Moment hierarchy for the transverse-field Ising ferromagnet on the bilayer square-kagome lattice, J = (−1, −1, −1, −1), h = 5

Spins 1/2 with Pauli matrices X, Y, Z sit on the infinite bilayer square-kagome lattice. Its 2D cell has twelve sites (A1 to A4, B1 to B8), and B4(0,1) is B4 shifted by (0,1) cells. Each cell's 30 bonds form four symmetry classes:
class 1, J₁ = −1: A1–B1, A1–B2, A1–B4(0,1), A1–B5(0,1), A2–B3, A2–B6(0,1), A2–B7, A2–B8(0,1), A3–B1, A3–B2(−1,0), A3–B4, A3–B5(−1,0), A4–B3(−1,0), A4–B6, A4–B7, A4–B8(−1,0) (in a layer, making separate nets)
class 2, J₂ = −1: B1–B2, B1–B4, B2–B5, B3–B7, B3–B8, B4–B5, B6–B7, B6–B8 (in a layer, making squares)
class 3, J₃ = −1: A1–A2, A3–A4 (rungs, making dimers)
class 4, J₄ = −1: B1–B7, B2–B3, B4–B6, B5–B8 (rungs, making dimers)
H = Σ J ZᵢZⱼ − h Σ Xᵢ counts each bond once, with h = 5. Bound the ground-state energy per site, e.

Bounds and proved ranges are rounded outwards (lower ends down, upper ends up). Gaps and percentages come from the printed numbers.

Let z₁, z₂, z₃, z₄ be the means of ⟨ZZ⟩ over each class and x(A), x(B) those of ⟨X⟩ over each letter's sites. Then e = −(4/3)z₁ − (2/3)z₂ − (1/6)z₃ − (1/3)z₄ − (5/3)x(A) − (10/3)x(B). Squares give a first bound. Products are symmetrized, so that anticommuting strings cancel, and a string outside H is bounded by ±1.
Call A1 site 0 and B1, B2, B4(0,1), B5(0,1), A2 sites 1 to 5, with T₁ = Z₀Z₁+Z₀Z₂+Z₀Z₃+Z₀Z₄, T₂ = Z₀Z₅ and T₃ = X₀. For V = −1.1 + 0.1 T₁ + 0.1 T₂ + T₃,
  0 ≤ V² = 1.21 − 0.22 T₁ − 0.22 T₂ − 2.2 T₃ + 0.01 T₁² + 0.02 T₁T₂ + 0.2 T₁T₃ + 0.01 T₂² + 0.2 T₂T₃ + T₃².
On average T₁ = 4z₁, T₂ = z₃, T₃ = x(A), T₁² ≤ 12 + 4z₂, T₁T₂ ≤ 4, T₁T₃ = 0, T₂² = 1, T₂T₃ = 0 and T₃² = 1, so −0.88 z₁ + 0.04 z₂ − 0.22 z₃ − 2.2 x(A) ≥ −2.42.
Call B1 site 0 and A1, A3, B2, B4, B7 sites 1 to 5, with T₁ = Z₀Z₁+Z₀Z₂, T₂ = Z₀Z₃+Z₀Z₄, T₃ = Z₀Z₅ and T₄ = X₀. For V = −1.1 + 0.1 T₁ + 0.1 T₂ + 0.1 T₃ + T₄,
  0 ≤ V² = 1.21 − 0.22 T₁ − 0.22 T₂ − 0.22 T₃ − 2.2 T₄ + 0.01 T₁² + 0.02 T₁T₂ + 0.02 T₁T₃ + 0.2 T₁T₄ + 0.01 T₂² + 0.02 T₂T₃ + 0.2 T₂T₄ + 0.01 T₃² + 0.2 T₃T₄ + T₄².
On average T₁ = 2z₁, T₂ = 2z₂, T₃ = z₄, T₄ = x(B), T₁² ≤ 4, T₁T₂ ≤ 2 + 2z₁, T₁T₃ ≤ 2, T₁T₄ = 0, T₂² ≤ 4, T₂T₃ ≤ 2, T₂T₄ = 0, T₃² = 1, T₃T₄ = 0 and T₄² = 1, so −0.4 z₁ − 0.44 z₂ − 0.22 z₄ − 2.2 x(B) ≥ −2.42.
Multiplying by 25/33 and 50/33 and adding gives e ≥ −5.5 + R, with the remainder R = −0.06061 z₁ − 0.03031 z₂ (rounded away from zero). Since z₁ ≤ 1 and z₂ ≤ 1, R ≥ −0.09092. So e ≥ −5.5910.

Any state bounds e from above. These repeat a unit along the given cell vectors, perhaps with commuting or disjoint gates on top, so that interval arithmetic can evaluate them on the infinite lattice.
optimized unit | repeated by | e ≤
twelve unentangled spins | (1,0) (0,1) | −5 + 10⁻⁶
twelve spins with 30 commuting gates exp(−iθSᶻSᶻ), one a bond, in local axes | (1,0) (0,1) | −5.1312
one 16-site and one 8-site cluster | (1,1) (1,−1) | −5.1013
one 12-site cluster joined by two 4-site gates | (1,0) (0,1) | −5.1323

The matrix ⟨P†Q⟩ over any list of operators is positive semidefinite in every state. A ground state averaged over symmetries keeps its energy, so entries can be equated under translations and 16 point operations, and many vanish or coincide by spin symmetries and time reversal. Optimizing over the remaining entries, or moments, is a semidefinite program, whose dual certificate is verified in interval arithmetic. Lists are centred on A1 and B1, with 1 included, and reach is the sum of an operator's sites' distances from the centre, in bonds. For example, with A1, B1, A2, B2 as sites 0 to 3, the matrix's real part includes
P \ Q | Z₀ | Z₁ | Z₂ | Z₃ | iY₀
Z₀ | 1 | z₁ | z₃ | z₁ | x(A)
Z₁ | z₁ | 1 | ⟨Z₁Z₂⟩ | z₂ | 0
Z₂ | z₃ | ⟨Z₁Z₂⟩ | 1 | ⟨Z₁Z₂⟩ | 0
Z₃ | z₁ | z₂ | ⟨Z₁Z₂⟩ | 1 | 0
iY₀ | x(A) | 0 | 0 | 0 | 1

rung | operators added (how many at each centre) | moments | e ≥ | relative gap to −5.1323 | seconds
1 | X, Y, Z to reach 1 (18+18); H's own bond strings to reach 1 (5+5) | 49 | −5.2181 | 1.7% | <0.1
2 | X, Y, Z to reach 3 (108+108); H's own bond strings to reach 4 (31+29) | 497 | −5.1499 | 0.34% | 0.4
3 | other Pauli strings on bonds to reach 2 (56+56) | 1259 | −5.1456 | 0.26% | 2
4 | X, Y, Z to reach 5 (306+300); other Pauli strings on bonds to reach 3 (184+184) | 4154 | −5.1442 | 0.23% | 35

Starting from rung 3's −5.1456, each group of operators is either dropped or extended by one shell, and the extensions' gains were used to choose rung 4:
operators | e ≥ if dropped | next reach (how many) | moments | e ≥ if extended
X, Y, Z | −5.1890 | 4 (192+195) | 1880 | −5.1449
H's own bond strings | −5.1456 | 5 (59+56) | 1591 | −5.1456
other Pauli strings on bonds | −5.1499 | 3 (184+184) | 2657 | −5.1449
Dropping X, Y, Z costs most, 0.0434 or 326% of that rung's gap.

Rung 4 raises the −5.5910 worked out above to −5.1442, with a separate certificate that isn't printed. So −5.1442 ≤ e ≤ −5.1323, which is 0.1323 to 0.1442 below the unentangled state's −5. Quantum Monte Carlo on 768 sites at temperature 1/10 gives an uncertified −5.1425 ± 0.0015. Minimizing and maximizing a mean under rung 3 and e ≤ −5.1323 bounds it too.
symmetry-averaged mean | rung 4, uncertified | best trial state | proved range
z₁ | 0.131 | 0.104 | 0.079 to 0.202
z₂ | 0.135 | 0.132 | 0.066 to 0.220
z₃ | 0.126 | 0.103 | not run
z₄ | 0.127 | 0.119 | not run
x(A) | 0.964 | 0.974 | not run
x(B) | 0.963 | 0.967 | 0.925 to 0.984
ZZ on A1–B3 (2 steps) | 0.052 | not run | −0.008 to 0.134
ZZ on A1–B4 (2 steps) | 0.035 | not run | −0.022 to 0.121
ZZ on A1–B6 (3 steps) | 0.023 | not run | −0.038 to 0.111
ZZ on A1–A4 (3 steps) | 0.019 | not run | not run
ZZ on A1–B3(−1,0) (4 steps) | 0.008 | not run | not run

At other values of h, rung 3 and a state with commuting gates, its repeating unit and angles chosen afresh for each row, give these bounds, beside some of the rung's uncertified means:
h | e ≥ | e ≤ | relative gap | x(A) | x(B) | ZZ on A1–B3
2 | −2.9108 | −2.9040 | 0.23% | 0.42 | 0.42 | 0.82
3 | −3.4440 | −3.4213 | 0.66% | 0.65 | 0.65 | 0.57
4 | −4.2116 | −4.1737 | 0.91% | 0.88 | 0.88 | 0.21
6 | −6.1161 | −6.1089 | 0.12% | 0.98 | 0.98 | 0.03
7 | −7.0972 | −7.0930 | 0.059% | 0.98 | 0.98 | 0.02
9 | −9.0738 | −9.0719 | 0.021% | 0.99 | 0.99 | 0.01